Three-spin clusters in a Heisenberg magnet on an infinite stub chain

Site i has spin sᵢ and spin vector Sᵢ (ħ = 1). H is the sum of h over all shifts of the site numbers by multiples of 3. Enclose the ground-state energy per cell, e₀, for
  (a) h = 4S₁·S₂ + S₁·S₃ + 2S₃·S₄, with all spins 1/2
  (b) h = 2S₁·S₂ + 4S₁·S₃ − S₃·S₄, with all spins 1/2
  (c) h = 3S₁·S₂ + 3S₁·S₃ + S₃·S₄, with all spins 1/2
  (d) h = 3S₁·S₂ + S₁·S₃ + S₃·S₄, with all spins 1/2

Bounds are rounded outwards (lower ones down, upper ones up). Percentages come from the rounded numbers as printed.

(a) Giving each term its own lowest eigenvalue, e₀ ≥ −21/4. On the doublets of three spins ½, the swaps 2Sᵢ·Sⱼ + ½ act as reflections in mirrors 60° apart. So a cluster with couplings u, v, w has the levels −(u + v + w)/4 ± R/2, with R² = u² + v² + w² − uv − uw − vw, and a quartet at (u + v + w)/4. Translates of a term count as the same term. Split h into these parts:
  (4/3)S₁·S₂ + S₁·S₃ has R² = 16/9 + 1 − 4/3 = 13/9, minimum −7/12 − √13/6
  2S₃·S₄ + (8/3)S₄·S₅ has R² = 4 + 64/9 − 16/3 = 52/9, minimum −7/6 − √13/3
The shared terms add up: 4/3 + 8/3 = 4 for S₁·S₂. So e₀ ≥ −7/4 − √13/2 ≥ −3.5528.

For an upper bound, take the state, repeated every three sites, with
  S₃ + S₅ (spin 1) and S₄ coupled to spin 1/2 up, with scalar product −1 and ⟨S₃ᶻ⟩ = ⟨S₅ᶻ⟩ = 1/3, ⟨S₄ᶻ⟩ = −1/6
In a group of sites at its largest spin p, Sᵢ acts as sᵢ/p times the group's spin, and an inner bond gives sᵢsⱼ. The moments follow from a rule: if spins p and q are coupled to total spin S with Sᶻ = S, the first has the mean z component [S(S+1) + p(p+1) − q(q+1)]/(2S + 2). A bond between separate factors of the state gives ⟨Sᵢᶻ⟩⟨Sⱼᶻ⟩. This gives ⟨h⟩ = 4·(−1/2) + (−1/6)·(1/3) + 2·(−1/2) = −55/18 ≤ −3.0555.

Hence −3.5528 ≤ e₀ ≤ −3.0555, a gap of 16% of the trial energy's depth below the spectrum's mean (at 0). A ring of 12 sites gives −3.333 (uncertified).

(b) Term by term, e₀ ≥ −19/4. Split h into these parts:
  2S₁·S₂ + (10/3)S₁·S₃ has R² = 4 + 100/9 − 20/3 = 76/9, minimum −4/3 − √19/3
  (2/3)S₁·S₃ − S₃·S₄ has R² = 4/9 + 1 + 2/3 = 19/9, minimum 1/12 − √19/6
Here 10/3 + 2/3 = 4 for S₁·S₃. So e₀ ≥ −5/4 − √19/2 ≥ −3.4295.

For an upper bound, take the state, repeated every six sites, with
  S₂ + S₃ (spin 1) and S₁ coupled to spin 1/2 down, with scalar product −1 and ⟨S₁ᶻ⟩ = 1/6, ⟨S₂ᶻ⟩ = ⟨S₃ᶻ⟩ = −1/3
  S₅ + S₆ (spin 1) and S₄ coupled to spin 1/2 up, with scalar product −1 and ⟨S₄ᶻ⟩ = −1/6, ⟨S₅ᶻ⟩ = ⟨S₆ᶻ⟩ = 1/3
Two cells give e₀ ≤ [2·(−1/2) + 4·(−1/2) − (−1/3)·(−1/6) + 2·(−1/2) + 4·(−1/2) − (1/3)·(1/6)]/2 = −55/18 ≤ −3.0555.

Hence −3.4295 ≤ e₀ ≤ −3.0555, a gap of 12% of the trial energy's depth below the spectrum's mean (at 0). A ring of 12 sites gives −3.296.

(c) Term by term, e₀ ≥ −21/4. Split h into these parts:
  (5/2)S₁·S₂ + (5/2)S₁·S₃ has R² = 25/4 + 25/4 − 25/4 = 25/4, minimum −5/2
  (1/2)S₁·S₃ + (1/2)S₃·S₄ has R² = 1/4 + 1/4 − 1/4 = 1/4, minimum −1/2
  (1/2)S₃·S₄ + (1/2)S₄·S₅ has R² = 1/4, minimum −1/2
Here 5/2 + 1/2 = 3 for S₁·S₂, S₁·S₃; 1/2 + 1/2 = 1 for S₃·S₄. So e₀ ≥ −7/2 = −3.5.

For an upper bound, take the state, repeated every three sites, with
  S₁ and S₂ + S₃ (spin 1) coupled to spin 1/2 up, with scalar product −1 and ⟨S₁ᶻ⟩ = −1/6, ⟨S₂ᶻ⟩ = ⟨S₃ᶻ⟩ = 1/3
This gives ⟨h⟩ = 3·(−1/2) + 3·(−1/2) + (1/3)·(−1/6) = −55/18 ≤ −3.0555.

Hence −3.5 ≤ e₀ ≤ −3.0555, a gap of 15% of the trial energy's depth below the spectrum's mean (at 0). A ring of 12 sites gives −3.099.

(d) Term by term, e₀ ≥ −15/4. Split h into these parts:
  (3/2)S₁·S₂ + S₁·S₃ has R² = 9/4 + 1 − 3/2 = 7/4, minimum −5/8 − √7/4
  S₃·S₄ + (3/2)S₄·S₅ has R² = 1 + 9/4 − 3/2 = 7/4, minimum −5/8 − √7/4
Here 3/2 + 3/2 = 3 for S₁·S₂. So e₀ ≥ −5/4 − √7/2 ≥ −2.5729.

For an upper bound, take the state, repeated every three sites, with
  the singlet S₁·S₂ = −3/4
  S₃ᶻ = 1/2
This gives ⟨h⟩ = 3·(−3/4) = −9/4 = −2.25.

Hence −2.5729 ≤ e₀ ≤ −2.25, a gap of 14% of the trial energy's depth below the spectrum's mean (at 0). A ring of 12 sites gives −2.431.